H₄³⁺ as a chain of two pairs: a lower bound from the local energy, built term by term

An electron moves around these fixed nuclei, with positions (x, y, z) in bohr:
  1: charge 1 at (0, 0, −1.75)
  2: charge 1 at (0, 0, −0.75)
  3: charge 1 at (0, 0, 0.75)
  4: charge 1 at (0, 0, 1.75)
E is the ground-state energy. In atomic units, without the constant repulsion between the nuclei, H = −∇²/2 + V, where V is the sum over the nuclei of −(charge)/(distance from the nucleus). Write Δ for ∇².
A variational calculation with many Gaussians gives E ≈ −2.5119 (computed). The task is to prove a lower bound without a basis set.

Terms that are alike share a coefficient, and are written as sums:
  Σ is over all the nuclei
  Σ_A is over nuclei 1 and 4
  Σ_B is over nuclei 2 and 3
  Σ_K is over the pairs (1, 2) and (4, 3), 1.0 apart
  Σ_L is over the pair (2, 3), 1.5 apart
Inside a sum, a is the electron's distance from the first nucleus and b from the second. So |∇a| = 1 and Δa = 2/a, and c = ∇a·∇b is the cosine of the angle between the directions to the two nuclei. Also r² = x² + y² + z².

The local energy of φ = exp(−S) is
  W = Hφ/φ = V + ΔS/2 − |∇S|²/2.
For any state ψ, integration by parts gives ⟨ψ|H − W|ψ⟩ = ∫|∇ψ − ψ∇φ/φ|²/2 ≥ 0, so E ≥ inf W (Barta's inequality). Here S must be finite inside the region. It may have cusps, but no kink across a surface, which would add a delta function to W. W is concave in the coefficients of S, so optimizing them is a convex problem with one constraint for each configuration, and only a few constraints are active. Adding a multiple of f to S changes W at the rate Δf/2 − ∇S·∇f. It can raise the best bound by at most its coefficient times the sum of these rates, weighted by the active constraints' Lagrange multipliers. Limits are for ε → 0⁺. Where W diverges, the constraint is that its leading coefficient is not negative, and the rates are those of that coefficient. The rates use the printed coefficients. Multipliers and optimized values are only computed. The multipliers add up to 1, apart from those where W diverges, and negligible ones are left out. “Proved” means that W ≥ the bound was verified for all configurations by interval arithmetic on boxes, with 1/r as a coordinate far away, and with each pole bounded through its coefficient. Proved bounds are rounded down, and the gaps and their percentages come from the bounds and E as printed.

Start with S = α Σ_A(a) + β Σ_B(a), a product of orbitals on all the nuclei. W's poles at the nuclei must not be negative, so α ≥ 1 and β ≥ 1. But far away all the ∇a are parallel, so |∇S|² tends to at least 16, and the best bound is only −8. S needs each cusp only near its own nucleus.

Each new term comes from a scan of simple ones, with additive constants sized from the variational calculation. Every candidate in turn is added, with all the coefficients roughly optimized, and one is picked by how close its bound comes to the computed E, with a penalty for a long formula. The other candidates shown are sampled afterwards, favouring those that gain, but leaving out any that beat it or nearly tie. Pairs of the candidates shown are tried too, though some may be skipped. A pair is kept only if it looks clearly better than those tried that include the term picked and have no tiny coefficient. The search also tries dropping a term that it added earlier, or changing any additive constant in it. These tries are reported only when they are adopted.

Round 1. About 120 candidates are tried for a term γf, including these:
  f = Σ_L(ln(3 + (a − b)²)), Δf = Σ_L(4(a − b)/(a(3 + (a − b)²)) − 4(a − b)/(b(3 + (a − b)²)) + 4(1 − c)/(3 + (a − b)²) + 8(a − b)²(c − 1)/(3 + (a − b)²)²).
  f = ln(3 + r²), Δf = 6/(3 + r²) − 4r²/(3 + r²)².
  f = Σ_K(a/(a + b)), Δf = Σ_K(2/(a(a + b)) − 2(2 + c)/(a + b)² − 2a/(b(a + b)²) + 4a(1 + c)/(a + b)³).
  f = Σ_K(ab/(a + b)), Δf = Σ_K(2a/(b(a + b)) + 2b/(a(a + b)) + 2c/(a + b) − 2a(2 + c)/(a + b)² − 2b(2 + c)/(a + b)² + 4ab(1 + c)/(a + b)³).
  f = ln(0.5 Σ_A(exp(−a)) + Σ_B(exp(−a))).
  f = Σ_K(ln(0.3 + ab)), Δf = Σ_K(2a/(b(0.3 + ab)) + 2b/(a(0.3 + ab)) + 2c/(0.3 + ab) − a²/(0.3 + ab)² − b²/(0.3 + ab)² − 2abc/(0.3 + ab)²).
  f = 1/(3 + r²), Δf = 8r²/(3 + r²)³ − 6/(3 + r²)².
With all the coefficients optimized again:
  f | best γ | bound
  Σ_L(ln(3 + (a − b)²)) | −1.3 | −3.70
  ln(3 + r²) | no gain (meaning under about 1% of what is left to gain)
  Σ_K(a/(a + b)) | no gain
  Σ_K(ab/(a + b)) | 0.98 | −3.94
  ln(0.5 Σ_A(exp(−a)) + Σ_B(exp(−a))) | −1.6 | −2.56
  Σ_K(ln(0.3 + ab)) | 0.95 | −3.48
  1/(3 + r²) | no gain
Keep ln(0.5 Σ_A(exp(−a)) + Σ_B(exp(−a))), so that S = α Σ_A(a) + β Σ_B(a) + γ ln(0.5 Σ_A(exp(−a)) + Σ_B(exp(−a))).
With γ = −1.65, β = −0.07 and α = 0.228, E ≥ −2.558 is proved, which leaves a gap of 0.046 to the computed E.
At the optimum, the active constraints are:
  (1) (0.55, 0, 0.55), 0.59 from nucleus 3: multiplier 0.74
  (2) (0.35, 0, 2.08), 0.48 from nucleus 4: multiplier 0.26

Round 2. About 110 candidates are tried for a term δf, including these:
  f = Σ_B(√(0.3 + a²)), Δf = Σ_B(3/√(0.3 + a²) − a²/((0.3 + a²)√(0.3 + a²))).
  f = ln(Σ(1/(5 + a²))), for which, with m for the sum, ∇m = Σ((−2a/(5 + a²)²)∇a), Δm = Σ(8a²/(5 + a²)³ − 6/(5 + a²)²) and Δf = Δm/m − |∇m|²/m².
  f = Σ_K(1/(a + b)), Δf = Σ_K(−2/(a(a + b)²) − 2/(b(a + b)²) + 4(1 + c)/(a + b)³).
  f = Σ_L((a − b)²/(a + b)²), Δf = Σ_L(4(a − b)/(a(a + b)²) − 4(a − b)/(b(a + b)²) + 4(1 − c)/(a + b)² − 4(a − b)²/(a(a + b)³) − 4(a − b)²/(b(a + b)³) + 12(1 + c)(a − b)²/(a + b)⁴).
  f = Σ_A(a²/(1 + a)), Δf = Σ_A(6/(1 + a) − 6a/(1 + a)² + 2a²/(1 + a)³).
  f = Σ_L(ln(a² + b²)), Δf = Σ_L(12/(a² + b²) − 4a²/(a² + b²)² − 4b²/(a² + b²)² − 8abc/(a² + b²)²).
With all the coefficients optimized again:
  f | rates at (1), (2) | weighted sum | best δ | bound
  Σ_B(√(0.3 + a²)) | 1.03, −2.30 | 0.16 | 0.12 | −2.551
  ln(Σ(1/(5 + a²))) | −0.14, 0.20 | −0.052 | −0.54 | −2.532
  Σ_K(1/(a + b)) | 0.33, 0.88 | 0.47 | 0.043 | −2.540
  Σ_L((a − b)²/(a + b)²) | 0.51, 0.18 | 0.42 | 0.030 | −2.547
  Σ_A(a²/(1 + a)) | 0.46, −0.90 | 0.11 | 0.13 | −2.545
  Σ_L(ln(a² + b²)) | 0.64, −1.2 | 0.16 | no gain
Keep ln(Σ(1/(5 + a²))), so that S = α Σ_A(a) + β Σ_B(a) + γ ln(0.5 Σ_A(exp(−a)) + Σ_B(exp(−a))) + δ ln(Σ(1/(5 + a²))).
With δ = −0.53, γ = −1.62, β = −0.097 and α = 0.177, E ≥ −2.533 is proved, which leaves a gap of 0.021.
At the optimum, the active constraints are:
  (1) (1.1, 0, 0.8), 1.1 from nucleus 3: multiplier 0.49
  (2) (0.36, 0, 0.5), 0.44 from nucleus 3: multiplier 0.41
  (3) (0, 0, 1.99), 0.24 from nucleus 4: multiplier 0.1

Round 3. About 100 candidates are tried for a term ηf, including these:
  f = Σ_K(1/(a + b)).
  f = Σ_K(ln(3 + (a − b)²)), Δf = Σ_K(4(a − b)/(a(3 + (a − b)²)) − 4(a − b)/(b(3 + (a − b)²)) + 4(1 − c)/(3 + (a − b)²) + 8(a − b)²(c − 1)/(3 + (a − b)²)²).
  f = Σ_L((a − b)²/(a + b)²).
  f = Σ_K(ln(1 + (a − b)²)), Δf = Σ_K(4(a − b)/(a(1 + (a − b)²)) − 4(a − b)/(b(1 + (a − b)²)) + 4(1 − c)/(1 + (a − b)²) + 8(a − b)²(c − 1)/(1 + (a − b)²)²).
With all the coefficients optimized again:
  f | rates at (1), (2), (3) | weighted sum | best η | bound
  Σ_K(1/(a + b)) | 0.44, 0.15, 0.81 | 0.36 | 0.031 | −2.5220
  Σ_K(ln(3 + (a − b)²)) | 0.28, −0.53, −1.7 | −0.25 | −0.031 | −2.5279
  Σ_L((a − b)²/(a + b)²) | 0.23, 0.31, 0.22 | 0.26 | 0.0058 | −2.5307
  Σ_K(ln(1 + (a − b)²)) | 0.67, −1.2, −3.5 | −0.51 | −0.014 | −2.5281
Keep Σ_K(1/(a + b)), so that S = α Σ_A(a) + β Σ_B(a) + γ ln(0.5 Σ_A(exp(−a)) + Σ_B(exp(−a))) + δ ln(Σ(1/(5 + a²))) + η Σ_K(1/(a + b)).
With η = 0.03, δ = −0.4, γ = −1.615, β = −0.0842 and α = 0.197, E ≥ −2.5225 is proved, which leaves a gap of 0.011.
At the optimum, the active constraints are:
  (1) (1.06, 0, 0.93), 1.1 from nucleus 3: multiplier 0.47
  (2) (0.44, 0, 0.53), 0.49 from nucleus 3: multiplier 0.4
  (3) (0, 0, 2.2), 0.45 from nucleus 4: multiplier 0.08
  (4) (0, 0, 1.5), 0.25 from nucleus 4: multiplier 0.04
  (5) (0, 0, 0.84), 0.090 from nucleus 3: multiplier 0.01

Round 4. About 90 candidates are tried for a term ζf, including these:
  f = Σ_K(b/(3 + a)), Δf = Σ_K(2/(b(3 + a)) − 2b/(a(3 + a)²) − 2c/(3 + a)² + 2b/(3 + a)³).
  f = Σ_K((a − b)³), Δf = Σ_K(−6a²/b + 30a + 6b²/a − 30b − 12ac + 12bc).
  f = Σ_B(a²/(3 + a)), Δf = Σ_B(6/(3 + a) − 6a/(3 + a)² + 2a²/(3 + a)³).
  f = ln(2 Σ_A(exp(−1.2a)) + Σ_B(exp(−1.2a))).
  f = Σ_A(ln(1 + a²)), Δf = Σ_A(6/(1 + a²) − 4a²/(1 + a²)²).
  f = Σ_L(ln(a + b)), Δf = Σ_L(2/(a(a + b)) + 2/(b(a + b)) − 2(1 + c)/(a + b)²).
  f = Σ_B(√(3 + a²)), Δf = Σ_B(3/√(3 + a²) − a²/((3 + a²)√(3 + a²))).
With all the coefficients optimized again:
  f | rates at (1), (2), (3), (4), (5) | weighted sum | best ζ | bound
  Σ_K(b/(3 + a)) | −0.24, 0.25, −0.59, 0.16, 2.6 | −0.028 | −0.14 | −2.5202
  Σ_K((a − b)³) | 0.85, −0.48, 4.3, −4.0, −7.1 | 0.32 | no gain
  Σ_B(a²/(3 + a)) | −0.454, 0.864, −1.74, 0.760, 0.768 | 0.031 | 0.0095 | −2.5217
  ln(2 Σ_A(exp(−1.2a)) + Σ_B(exp(−1.2a))) | 0.79, −0.29, −0.021, −3.5, −6.2 | 0.052 | no gain
  Σ_A(ln(1 + a²)) | −0.76, 0.31, −0.10, 2.8, 1.6 | −0.11 | −0.011 | −2.5212
  Σ_L(ln(a + b)) | −0.57, 0.57, −0.75, 0.21, 5.1 | −0.041 | no gain
  Σ_B(√(3 + a²)) | −0.51, 1.0, −2.0, 0.88, 0.68 | 0.042 | 0.0076 | −2.5217
Some of their pairs, including the one that looked best, as ζf + κg:
  f | g | best ζ, κ | bound
  Σ_K(b/(3 + a)) | Σ_L(ln(a + b)) | −0.21, −0.012 | −2.5199
  Σ_A(ln(1 + a²)) | Σ_L(ln(a + b)) | −0.033, 0.011 | −2.5204
  Σ_B(a²/(3 + a)) | Σ_L(ln(a + b)) | 0.20, 0.060 | −2.5183
  Σ_K(b/(3 + a)) | Σ_A(ln(1 + a²)) | −0.13, −0.020 | −2.5197
Keep Σ_B(a²/(3 + a)) and Σ_L(ln(a + b)), so that S = α Σ_A(a) + β Σ_B(a) + γ ln(0.5 Σ_A(exp(−a)) + Σ_B(exp(−a))) + δ ln(Σ(1/(5 + a²))) + η Σ_K(1/(a + b)) + ζ Σ_B(a²/(3 + a)) + κ Σ_L(ln(a + b)).
With κ = 0.06, ζ = 0.2, η = 0.009, δ = −0.38, γ = −1.72, β = −0.217 and α = 0.1328, E ≥ −2.5185 is proved, which leaves a gap of 0.0066.
At the optimum, the active constraints are:
  (1) (0.45, 0, 0.64), 0.46 from nucleus 3: multiplier 0.52
  (2) (1.3, 0, 1.6), 1.3 from nucleus 4: multiplier 0.32
  (3) (0.44, 0, 1.74), 0.44 from nucleus 4: multiplier 0.09
  (4) (0, 0, 1.4), 0.35 from nucleus 4: multiplier 0.07

Round 5. About 60 candidates are tried for a term νf, including these:
  f = Σ_K((a − b)³).
  f = ln(2 Σ_A(exp(−2a)) + Σ_B(exp(−2a))).
  f = Σ_L(1/(a + b)), Δf = Σ_L(−2/(a(a + b)²) − 2/(b(a + b)²) + 4(1 + c)/(a + b)³).
  f = Σ_L((a − b)²/(a + b)²).
With all the coefficients optimized again:
  f | rates at (1), (2), (3), (4) | weighted sum | best ν | bound
  Σ_K((a − b)³) | 0.46, −0.081, −0.65, −3.5 | −0.090 | −0.00096 | −2.5182
  ln(2 Σ_A(exp(−2a)) + Σ_B(exp(−2a))) | −0.73, 1.9, −1.5, −4.1 | −0.19 | −0.014 | −2.5161
  Σ_L(1/(a + b)) | −0.067, 0.17, 0.18, 0.027 | 0.038 | 0.050 | −2.5172
  Σ_L((a − b)²/(a + b)²) | 0.25, 0.14, 0.19, −0.22 | 0.18 | 0.0034 | −2.5179
Keep ln(2 Σ_A(exp(−2a)) + Σ_B(exp(−2a))), so that S = α Σ_A(a) + β Σ_B(a) + γ ln(0.5 Σ_A(exp(−a)) + Σ_B(exp(−a))) + δ ln(Σ(1/(5 + a²))) + η Σ_K(1/(a + b)) + ζ Σ_B(a²/(3 + a)) + κ Σ_L(ln(a + b)) + ν ln(2 Σ_A(exp(−2a)) + Σ_B(exp(−2a))).
With ν = −0.014, κ = 0.05, ζ = 0.2, η = 0.007, δ = −0.4, γ = −1.676, β = −0.202 and α = 0.1228, E ≥ −2.5163 is proved, which leaves a gap of 0.0044.
At the optimum, the active constraints are:
  (1) (0.47, 0, 0.76), 0.47 from nucleus 3: multiplier 0.47
  (2) (1.5, 0, 1.3), 1.6 from nuclei 3 and 4: multiplier 0.31
  (3) (0.2, 0, 0), 0.78 from nuclei 2 and 3: multiplier 0.09
  (4) (0, 0, 1.3), 0.45 from nucleus 4: multiplier 0.07
  (5) (0.2, 0, 2), 0.32 from nucleus 4: multiplier 0.06

Round 6. About 60 candidates are tried for a term τf, including these:
  f = 1/(1 + r²), Δf = 8r²/(1 + r²)³ − 6/(1 + r²)².
  f = Σ_K((a − b)³).
  f = z²/(1 + r²), Δf = 2/(1 + r²) − 14z²/(1 + r²)² + 8r²z²/(1 + r²)³.
  f = Σ_K(ln(0.3 + ab)).
  f = Σ_L(ab/(0.3 + a + b)), Δf = Σ_L(2a/(b(0.3 + a + b)) + 2b/(a(0.3 + a + b)) + 2c/(0.3 + a + b) − 2a(2 + c)/(0.3 + a + b)² − 2b(2 + c)/(0.3 + a + b)² + 4ab(1 + c)/(0.3 + a + b)³).
  f = Σ_K(1/(1 + ab)), Δf = Σ_K(−2a/(b(1 + ab)²) − 2b/(a(1 + ab)²) − 2c/(1 + ab)² + 2a²/(1 + ab)³ + 2b²/(1 + ab)³ + 4abc/(1 + ab)³).
With all the coefficients optimized again:
  f | rates at (1), (2), (3), (4), (5) | weighted sum | best τ | bound
  1/(1 + r²) | 0.042, 0.27, −2.5, 0.12, 0.29 | −0.096 | −0.017 | −2.5149
  Σ_K((a − b)³) | 1.5, 0.26, −3.7, −1.6, 5.3 | 0.66 | 0.0013 | −2.5156
  z²/(1 + r²) | −0.24, 0.092, 0.96, −0.87, −0.63 | −0.097 | −0.0080 | −2.5156
  Σ_K(ln(0.3 + ab)) | 0.46, −2.1, 1.9, 1.7, −0.22 | −0.16 | −0.0023 | −2.5159
  Σ_L(ab/(0.3 + a + b)) | 0.28, −0.60, 0.074, 0.65, −0.63 | −0.040 | −0.018 | −2.5157
  Σ_K(1/(1 + ab)) | −0.095, 0.48, −0.28, −0.64, −0.17 | 0.024 | 0.011 | −2.5159
Keep 1/(1 + r²), so that S = α Σ_A(a) + β Σ_B(a) + γ ln(0.5 Σ_A(exp(−a)) + Σ_B(exp(−a))) + δ ln(Σ(1/(5 + a²))) + η Σ_K(1/(a + b)) + ζ Σ_B(a²/(3 + a)) + κ Σ_L(ln(a + b)) + ν ln(2 Σ_A(exp(−2a)) + Σ_B(exp(−2a))) + τ/(1 + r²).
With τ = −0.017, ν = −0.02, κ = 0.007, ζ = 0.19, η = 0.006, δ = −0.384, γ = −1.67, β = −0.17995 and α = 0.11474, E ≥ −2.515 is proved, which leaves a gap of 0.0031.

In all, S = 0.11474 Σ_A(a) − 0.17995 Σ_B(a) − 1.67 ln(0.5 Σ_A(exp(−a)) + Σ_B(exp(−a))) − 0.384 ln(Σ(1/(5 + a²))) + 0.006 Σ_K(1/(a + b)) + 0.19 Σ_B(a²/(3 + a)) + 0.007 Σ_L(ln(a + b)) − 0.02 ln(2 Σ_A(exp(−2a)) + Σ_B(exp(−2a))) − 0.017/(1 + r²)
gives E ≥ −2.515. The gap is 0.12% of the binding energy, −E.